A spin glass with unequal bonds on the triangular lattice, repeating every 20 sites

The infinite triangular lattice consists of the integer points (x, y), with metric R² = x² + xy + y². Spins σ = ±1 have H = −Σ J σσ′, with bonds on the pairs at R² = 1. The couplings have periods (5,0) and (0,4). Counting x from 0 along each row, the rows y = 0 to 3 of a cell are abcde, fghij, klmno, pqrst. Two letters name a bond, which may cross into the next cell. Unless listed, J = 1.

Sample 1: J = −1 on bg, cd, cs, ds, ei, ej, et, fo, nr, ns, ot, pt; J = −2 on mn, qr; J = 2 on ab, bf, cg, dh, fg, lp, no; J = −3 on aq, bc, in, jn, os; J = 3 on aj, bq, ch, dt, ep, im.
Sample 2: J = −1 on ab, cg, ds, ep, im, jo, kt, lm, nr, ns; J = −2 on dh, di, et, gh, in; J = 2 on aj, bf, fk, kl, mq, no, pq, qr; J = −3 on ae, br, ch, cr, dt, ei, ij, lp, pt; J = 3 on ap, aq, cd, cs, fg, kp, rs.
Sample 3: J = −1 on aq, bf, ch, di, ep, fj, hm, in, jn, mq, qr, rs; J = −2 on ae, bq, lp, ns; J = 2 on nr, ot; J = −3 on dt, gl, mr; J = 3 on aj, cg, de, ei, jo, ko, pq, pt.
Sample 4: J = −1 on bg, cr, gh, jo, kp, lm, st; J = −2 on ab; J = 2 on ae, af, br, de, dh, di, fj, hm, kt, pq, qr, rs; J = −3 on bq, jn; J = 3 on aj, bc, bf, cd, ch, hi, in, kl, os.

Bound each sample's ground-state energy per cell, E₀, over all configurations of the infinite lattice.

Per cell, E = −S + 2W, where S is the sum of the strengths |J|, and W is that sum over the broken (positive) terms. A loop with a negative product of J is frustrated: it must break a bond. If such loops are weighted so that those through each term add to at most its strength, their total weight is at most W. Those tried here repeat no letter, and loops must close in the infinite lattice.

Sample 1 has S = 91. Its shortest candidates have 3 terms (abq, aej, apq, bcr, bfg, bqr, cdh, cds, crs, dei, det, dst, fjo, fko, jno, kot, kpt, mqr), and the best weights give W ≥ 14. Breaking ab, ae, ap, bg, br, cd, de, ds, fk, jo, kt, mq, rs in every cell would pay for these, but gives afbq no break. Allowing up to 4, 5 terms (44, 104 candidates) gives 15, 16.
The certificate puts weight 2 on abq; 1 on apq, aej, bfg, bcr, cdh, det, fko, jno, kpt, mqr, bcgf, dsot, chdts, lmnrq. So E₀ ≥ −91 + 2·16 = −59.
Setting σ = −1 only on b, e, n, o, t, and reversing all spins with each step of (0,4), breaks ab, ae, ap, bf, cd, cr, de, jo, ko, kt, ot, qr, st, so W = 16 and E₀ = −59. The shortest loops proved 88% of W.

Sample 2 has S = 105. Its shortest candidates have 3 terms (abf, abq, aej, bcg, bqr, cds, cgh, crs, ept, fjo, ghl, him, hlm, jno, klp, kot, lmq, lpq, mnr, nos), and the best weights give W ≥ 17. Breaking ab, bq, cg, cs, ej, ep, gl, hm, jo, kl, ko, lq, mn, ns in every cell would pay for these, but gives aetp no break. Allowing up to 4, 5 terms (56, 112 candidates) gives 39/2, 20.
The certificate puts weight 2 on crs, klp; 1 on aej, bqr, cgh, cds, ept, ghl, him, jno, kot, lpq, mnr, nos, abfj, aetp, afbrq, aedtp. So E₀ ≥ −105 + 2·20 = −65.
Setting σ = +1 only on h, i, l, r, s, t breaks ab, ae, cg, cs, ep, gl, hm, jo, kl, lq, mr, os, ot, qr, so W = 20 and E₀ = −65. The shortest loops proved 85% of W. A ground state can break terms with spare strength only at zero density, and here these are ap, aq, bc, bg, br, cd, ch, cr, dh, di, dt, ei, fg, fk, fo, gk, ij, in, kp, lm, mq, pq, rs, st.

Sample 3 has S = 88. Its shortest candidates have 3 terms (abf, aej, afj, apq, bfg, cdh, cgh, crs, dei, det, dhi, dst, ept, fjo, ghl, gkl, him, hlm, imn, jno, klp, lmq, lpq, mnr, mqr, nos), and the best weights give W ≥ 16. Breaking ap, bf, cd, cr, di, ds, ej, et, fj, gh, hm, kl, lq, mn, no, qr in every cell would pay for these, but gives aepq no break. Allowing up to 4, 5 terms (52, 116 candidates) gives 17, 18.
The certificate puts weight 1 on afj, apq, aej, bfg, crs, cdh, dst, det, dei, gkl, ghl, him, lpq, mnr, nos, aeij, bqmr, lmrqp. So E₀ ≥ −88 + 2·18 = −52.
Setting σ = +1 only on h, l, n, r, and reversing all spins with each step of (0,4), breaks ae, ap, bf, cs, dh, di, ds, et, fj, gh, hi, kl, lm, lq, mn, mq, no, so W = 18 and E₀ = −52. The shortest loops proved 89% of W. Strength is spare on ab, bc, bq, cg, de, dt, ei, ep, fk, fo, gl, in, jn, jo, ko, kp, kt, nr, ns, ot, pt.

Sample 4 has S = 95. Its shortest candidates have 3 terms (abf, bcg, bcr, bfg, bqr, cgh, crs, dst, fjo, ghl, hlm, ijn, klp, kpt, lmq, ost), and the best weights give W ≥ 12. Breaking ab, bg, cr, fo, gh, ij, kp, lm, qr, st in every cell would pay for these, but gives afbq no break. Allowing up to 4, 5 terms (42, 102 candidates) gives 14, 15.
The certificate puts weight 2 on bqr; 1 on abf, bcg, crs, dst, fjo, ghl, ijn, kpt, lmq, afbq, abfj, aeinj, dejni. So E₀ ≥ −95 + 2·15 = −65.
Setting σ = +1 on the whole cell breaks ab, bg, bq, cr, gh, jn, jo, kp, lm, st, so W = 15 and E₀ = −65. The shortest loops proved 80% of W.

All this took 0.4 s, with the cell's loops already listed.